A moment hierarchy for spins 1 on a triakis icosahedron

All 32 sites have spin s = 1. H = Σ J Sᵢ·Sⱼ over 90 bonds:
J = 1 on the path 1–2–…–13, the path 14–15–…–18, 1–8, 1–29, 2–4, 2–5, 2–6, 2–7, 2–8, 2–26, 2–28, 2–29, 3–26, 4–6, 4–12, 4–13, 4–20, 4–21, 4–26, 4–27, 6–8, 6–9, 6–10, 6–11, 6–12, 6–13, 8–10, 8–14, 8–15, 8–29, 8–30, 10–12, 10–14, 10–15, 10–16, 10–17, 10–18, 12–17, 12–18, 12–19, 12–20, 12–21, 15–17, 15–22, 15–23, 15–29, 15–30, 15–31, 17–19, 17–20, 17–22, 17–23, 17–24, 19–20, 20–21, 20–23, 20–24, 20–25, 20–26, 20–27, 22–23, 23–24, 23–25, 23–26, 23–29, 23–31, 23–32, 25–26, 26–27, 26–28, 26–29, 26–32, 28–29, 29–30, 29–31, 29–32
It has 1.9×10¹⁵ states and 120 site symmetries. Enclose its ground-state energy E₀.

Bounds are rounded outwards (lower ones down, upper ones up). Gaps and percentages come from the printed bounds.

Luttinger–Tisza. As a matrix, J + diag(μ) ⪰ 0 for μ = 2 on {1,3,5,7,9,11,13,14,16,18,19,21,22,24,25,27,28,30,31,32} and 2.5 on {2,4,6,8,10,12,15,17,20,23,26,29}. Then H + ½Σ μSᵢ² is a sum of squares, and E₀ ≥ −½Σ μ s(s+1) = −½(20×2×2 + 12×2.5×2) ≥ −70.000. With s² instead, unentangled states have ⟨H⟩ ≥ −35.000.

Or split H into solvable pieces and their symmetry images, and add up the minima. S(A) sums the spins on the sites A:
  0.5 S₂·S(1,3,5,7,28) ≥ −0.5×1×(5 + 1) = −3 [12 images]
  0.25 S(1,2,8,29)² ≥ 0 [20 images]
Pairs in several pieces get their full J: 2×0.5 = 1 on 1–2, 2–4 (and pairs equivalent by symmetry). Subtract the squares' s(s+1) terms, 20×2 = 40. So E₀ ≥ −12×3 − 40 = −76. Luttinger–Tisza's optimum would make 0.5 S₂·S(1,3,5,7,28) ≈ −3.33, below its minimum.

Matrix-product states of spin 8 keeping 10, 30, 100 and 300 multiplets (120 s) certify E₀ ≤ −44.768, −46.918, −48.109 and −48.696. From below, minimize ⟨H⟩ over moments that obey ⟨O†O⟩ ≥ 0 for O in a growing span of operators, and two commutator conditions that any ground state meets. Quadratics are Sᵢ·Sⱼ, Sᵢ×Sⱼ and the symmetric traceless tensors SᵢᵃSⱼᵇ (also with i = j). Gaps are relative to the best trial energy, −48.696:
  the identity and the 32 spins, which is Luttinger–Tisza with the best μ (12 moments, <0.1 s): E₀ ≥ −70.000, gap 44%
  + quadratics on the 90 bonds (171 moments, 0.4 s): E₀ ≥ −53.642, gap 10%
  + quadratics on 330 pairs within distance 2 (1026 moments, 6 s): E₀ ≥ −51.515, gap 5.8%
  + quadratics on all 496 pairs (1221 moments, 14 s): E₀ ≥ −51.464, gap 5.7%
  + ⟨[H, Sᵢ·Sⱼ×Sₖ]⟩ = 0 (1221 moments, 14 s): no gain at this precision
  + ⟨[O†, [H, O]]⟩ ≥ 0 (1221 moments, 33 s): E₀ ≥ −51.371, gap 5.5%
So −1.6054 ≤ E₀/32 ≤ −1.5217. Entanglement gains at least −35 + 48.696 = 13.696, and the enclosure's width, 2.675, is 20% of that.

The quadratics gain 18.536 in reaching −51.464. That bound falls to −55.229 (20% of the gain lost) without Sᵢ·Sⱼ, falls to −64.060 (68% of the gain lost) without Sᵢ×Sⱼ and barely changes without the tensors.

Uncertified mean ⟨Sᵢ·Sⱼ⟩ in the last relaxation (trial state in brackets), for 400 of the 496 pairs:
  distance 1: −0.943 (−1.000) on 60 pairs like 1–2, 0.174 (0.377) on 30 pairs like 2–4
  distance 2: 0.560 (0.581) on 60 pairs like 1–3, −0.199 (−0.292) on 60 pairs like 1–4, −0.181 (−0.321) on 60 pairs like 1–6, 0.782 (0.773) on 30 pairs like 1–7, 0.118 (0.177) on 30 pairs like 2–10
  distance 3: 0.335 (0.415) on 60 pairs like 1–11
  distance 4: 0.402 (0.439) on 10 pairs like 1–19
The pieces' gap of 56% arises as the trial state's unrounded correlations give 0.5 S₂·S(1,3,5,7,28) ≈ −2.50 against −3 and 0.25 S(1,2,8,29)² ≈ 1.1 against 0.

With ⟨H⟩ at most the trial energy, quadratics and commutators certify that in any ground state ⟨Sᵢ·Sⱼ⟩, averaged over the 30 pairs like 2–4, is in [−0.222, 0.574], which leaves its sign open. Likewise S(S+1) ≤ 165.9, so the total spin is at most 12.